The equation of state of the extended Hubbard model on the dimerized zigzag ladder

Spin-½ electrons move on an infinite one-dimensional lattice with sites A and B in each cell. Each cell's bonds, with the far end's cell offset in brackets, are of three types:
  α (strong): A–B, with t = 1, V = 1.5
  β (weak): B–A(1), with t = 0.8, V = 1.2
  γ (second neighbours): A–A(1), B–B(1), with t = −0.2, V = 0.3
Each site has four bonds.

  H = Σ_bonds [−t T_ij + V n_i n_j] + Σ_sites U d_i,

with T_ij = Σ_σ (c†_iσ c_jσ + h.c.), n_i = n_i↑ + n_i↓ and d_i = n_i↑ n_i↓. Here U = 6. Let e(n) be the ground-state energy per site at n electrons per site. What do bounds on it prove about the chemical potential, the charge gap at n = 1/2 and phase separation?

Bounds are rounded outwards (lower ones down, upper ones up), and the lines' intercepts down; a tiny safety margin can shift even round values. Percentages come from the printed numbers.

Lower bounds come from Anderson's argument. In a symmetry-averaged state equivalent terms have equal means, so one cell of H − μ Σ n_i has the same mean as any cluster operator h with the same total coefficient for each type of term. That mean is at least the lowest level of h over all particle numbers. All sites are equivalent. The coefficients are optimized on the sites A0 B0 A1 B1, and then on A0 B0 A1 B1 A2 B2 A3 B3, there with T_ij and S_i·S_j allowed on further pairs (S_i the spin at i), in 9 s a point. Sites are named by position, so B1 is site B of cell 1. Upper bounds are from matrix-product states of bond dimension up to 56. The gap between the two is given relative to the energy that the upper bound gains over uncorrelated sites, filled at random so as to minimize just the on-site terms.

At n = 1/2, with sites numbered from 1 as listed, the coefficients on four sites, at μ = 0.81, round to
  h = −(T_12 + T_34)/2 − 0.8 T_23 + 0.4(T_13 + T_24)/2 + 6(d_1 + d_4)/2 + 6(d_2 + d_3)/2 + 1.5(n_1 n_2 + n_3 n_4)/2 + 1.2 n_2 n_3 + 0.6(n_1 n_3 + n_2 n_4)/2 − 0.5(n_1 + n_4)/2 − 1.12(n_2 + n_3)/2.
With 0, 1, 2, … electrons the lowest levels are about 0.00, −1.44, −1.625, −1.20, 0.42, 3.86, 7.84, 14.06, 21.96. The proved minimum gives e ≥ [−1.6254 + 0.81]/2 = −0.4077.

The table's other lower bounds, including all those on 8 sites, come from separate certificates that are not shown. Unless stated otherwise, what follows uses the better lower bound in each row. Each certificate holds at every density, as a line of slope μ below e(n).
n | lower bound, 4 sites | lower bound, 8 sites | upper bound | uncorrelated sites | gap | the better bound's line
1/4 | −0.3501 | −0.3331 | −0.3254 | 0.1031 | 1.8% | −0.0816 − 1.006n
1/2 | −0.4077 | −0.3480 | −0.3387 | 0.4125 | 1.2% | −0.9375 + 1.179n
3/4 | 0.1523 | 0.2059 | 0.2271 | 0.9281 | 3.0% | −2.1311 + 3.116n
1 | 1.1355 | 1.1923 | 1.1948 | 1.6500 | 0.55% | −4.8477 + 6.04n
5/4 | 3.0966 | 3.2057 | 3.2471 | 4.0781 | 5.0% | −8.2281 + 9.147n
3/2 | 5.6372 | 5.7792 | 5.8143 | 6.7125 | 3.9% | −11.5008 + 11.52n
7/4 | 8.8999 | 8.9652 | 8.9895 | 9.5531 | 4.3% | −15.2968 + 13.864n
Exactly, e(0) = 0 and e(2) = 12.6.

Since e is convex, its slopes on either side of n lie between those of any chords to a lower and a higher density. The best chords give:
  n = 1/4: μ ≥ (−0.3331 − 0)/0.25 ≥ −1.34 and μ ≤ (−0.3387 + 0.3331)/0.25 ≤ −0.02
  n = 1/2: μ ≥ (−0.3480 + 0.3254)/0.25 ≥ −0.10 and μ ≤ (0.2271 + 0.3480)/0.25 ≤ 2.31
  n = 3/4: μ ≥ (0.2059 + 0.3387)/0.25 ≥ 2.17 and μ ≤ (1.1948 − 0.2059)/0.25 ≤ 3.96
  n = 1: μ ≥ (1.1923 − 0.2271)/0.25 ≥ 3.86 and μ ≤ (3.2471 − 1.1923)/0.25 ≤ 8.22
  n = 5/4: μ ≥ (3.2057 − 1.1948)/0.25 ≥ 8.04 and μ ≤ (5.8143 − 3.2057)/0.25 ≤ 10.44
  n = 3/2: μ ≥ (5.7792 − 3.2471)/0.25 ≥ 10.12 and μ ≤ (8.9895 − 5.7792)/0.25 ≤ 12.85
  n = 7/4: μ ≥ (8.9652 − 5.8143)/0.25 ≥ 12.60 and μ ≤ (12.6 − 8.9652)/0.25 ≤ 14.54
The charge gap at n = 1/2, the jump of the slope, is at most 2.31 + 0.10 = 2.41. Chords cannot show that it is positive.

If two densities coexist, e is linear between them. That rules out these pairs, and any that enclose them:
  0 and 1/2: mixed with weights 1/2 and 1/2, they have energy at least −0.1740, but e(1/4) ≤ −0.3254;
  1/4 and 3/4: mixed with weights 1/2 and 1/2, they have energy at least −0.0636, but e(1/2) ≤ −0.3387;
  1/2 and 1: mixed with weights 1/2 and 1/2, they have energy at least 0.4221, but e(3/4) ≤ 0.2271;
  3/4 and 5/4: mixed with weights 1/2 and 1/2, they have energy at least 1.7058, but e(1) ≤ 1.1948;
  1 and 3/2: mixed with weights 1/2 and 1/2, they have energy at least 3.4857, but e(5/4) ≤ 3.2471;
  5/4 and 7/4: mixed with weights 1/2 and 1/2, they have energy at least 6.0854, but e(3/2) ≤ 5.8143;
  3/2 and 2: mixed with weights 1/2 and 1/2, they have energy at least 9.1896, but e(7/4) ≤ 8.9895.

At a given μ the density minimizes e − μn. A line a + sn and a trial value Φ of e − μn then require a + (s − μ)n ≤ Φ.
  At μ = 2 the state with n = 1/2 reaches −1.3387, so n ≥ (−1.3387 + 0.9375)/(1.179 − 2) ≥ 0.48 and n ≤ (−1.3387 + 2.1311)/(3.116 − 2) ≤ 0.72.
  At μ = 5 the state with n = 1 reaches −3.8052, so n ≥ (−3.8052 + 2.1311)/(3.116 − 5) ≥ 0.88 and n ≤ (−3.8052 + 4.8477)/(6.04 − 5) ≤ 1.01.
  At μ = 8 the state with n = 1 reaches −6.8052, so n ≥ (−6.8052 + 4.8477)/(6.04 − 8) ≥ 0.99 and n ≤ (−6.8052 + 8.2281)/(9.147 − 8) ≤ 1.25.
  At μ = 11 the state with n = 3/2 reaches −10.6857, so n ≥ (−10.6857 + 8.2281)/(9.147 − 11) ≥ 1.32 and n ≤ (−10.6857 + 11.5008)/(11.52 − 11) ≤ 1.57.